Charge transfer with three strictly correlated electrons on 8 sites of a square lattice

A finite lattice model has three electrons, at most one per site. The sites are A (1,0), B (2,0), C (0,1), D (1,1), E (2,1), F (0,2), G (1,2), H (2,3):

    A B
  C D E
  F G
      H

The Coulomb pair energy 36/r is rounded to w = 36, 25, 18, 16, 13, 12, 11 at squared distances r² = 1, 2, 4, 5, 8, 9, 10. For 0 ≤ x ≤ 0.8 the mean occupations are ρ = A 0.6, B 0.2, C 0.3, D 0.6, E 0.2, F 0.3, G 0.8 − x, H x. A plan is a mixture of configurations (lists of occupied sites) with these means, and V(x) is the least mean repulsion of any plan.

The pair energies are
   B  C  D  E  F  G  H
A 36 25 36 25 16 18 11
B    16 25 36 13 16 12
C       36 18 36 25 13
D          36 25 36 16
E             16 25 18
F                36 16
G                   25

Lower bounds. For a potential u on the sites, let c be the least of repulsion minus summed u over the 56 configurations. Averaging over a plan gives V(x) ≥ c + Σ u_i ρ_i(x), a line of slope u_H − u_G. Each u below is optimal at the stated x, and a configuration that attains c is in brackets.
1. At x = 0, u = (19, 6, 19, 41, 19, 21, 35, 0) has c = 68 − 73 = −5 (ACG) and Σuρ = 81 − 35x, so V ≥ 76 − 35x.
2. At x = 0.8, u = (16, 6, 18, 32, 16, 10, 18, 0) has c = 49 − 34 = 15 (ACH) and Σuρ = 56 − 18x, so V ≥ 71 − 18x.
3. Lines 1 and 2 cross at x ≈ 0.29, where u = (19, 6, 19, 41, 19, 13, 27, 0) has c = 68 − 65 = 3 (ACG) and Σuρ = 72.2 − 27x, so V ≥ 75.2 − 27x.
4. Lines 2 and 3 cross at x ≈ 0.47, where u = (17, 6, 17, 34, 17, 11, 22, 0) has c = 68 − 56 = 12 (ACG) and Σuρ = 61.2 − 22x, so V ≥ 73.2 − 22x.
5. Lines 2 and 4 cross at x = 0.55, where u = (17, 6, 19, 34, 17, 11, 20, 0) has c = 68 − 56 = 12 (ACG) and Σuρ = 60.2 − 20x, so V ≥ 72.2 − 20x.

Upper bounds. At both ends, and wherever the highest line changes, a plan attains it:
x = 0: 0.4 ADG + 0.2 BDF + 0.2 CEG + 0.1 ACG + 0.1 AFG costs 0.4·90 + 0.2·63 + 0.2·68 + 0.1·68 + 0.1·70 = 76.
Lines 1 and 3, x = 0.8/8 = 0.1: 0.3 ADG + 0.2 ACG + 0.2 BDF + 0.1 AEG + 0.1 CEG + 0.1 DFH costs 0.3·90 + 0.2·68 + 0.2·63 + 0.1·68 + 0.1·68 + 0.1·57 = 72.5.
Lines 3 and 4, x = 2/5 = 0.4: 0.3 ADH + 0.2 ACG + 0.2 BDF + 0.1 AEG + 0.1 CEG + 0.1 DFH costs 0.3·63 + 0.2·68 + 0.2·63 + 0.1·68 + 0.1·68 + 0.1·57 = 64.4.
Lines 4 and 5, x = 1/2 = 0.5: 0.4 ADH + 0.1 ACG + 0.1 AEF + 0.1 BCG + 0.1 BDF + 0.1 CEG + 0.1 DFH costs 0.4·63 + 0.1·68 + 0.1·57 + 0.1·57 + 0.1·63 + 0.1·68 + 0.1·57 = 62.2.
Lines 5 and 2, x = 1.2/2 = 0.6: 0.4 ADH + 0.2 AEF + 0.2 BCG + 0.1 CDH + 0.1 DFH costs 0.4·63 + 0.2·57 + 0.2·57 + 0.1·65 + 0.1·57 = 60.2.
x = 0.8: 0.2 ACH + 0.2 ADH + 0.2 AEF + 0.2 BDH + 0.1 CDH + 0.1 DFH costs 0.2·49 + 0.2·63 + 0.2·57 + 0.2·53 + 0.1·65 + 0.1·57 = 56.6.
Mixing neighbouring plans attains it in between, so V is exact throughout. Its greatest sag below its end-to-end chord is 1.9, and relative to that the largest gap was 82% with 2 lines, 18% with 3 and 5.3% with 4.

At a kink two potentials are optimal, so their difference stops a combination of counts n from fluctuating:
x | slope | in every optimal plan
0.1 | −35 → −27 | n(FG) = 1
0.4 | −27 → −22 | 2n(BH) − 3n(G) − 5n(D) = −3, and also n(DG) = 1
0.5 | −22 → −20 | n(C) − n(G) = 0
0.6 | −20 → −18 | n(BH) − n(DG) = 0
For any bias b between −35 and −27, V(x) − bx is least at x = 0.1.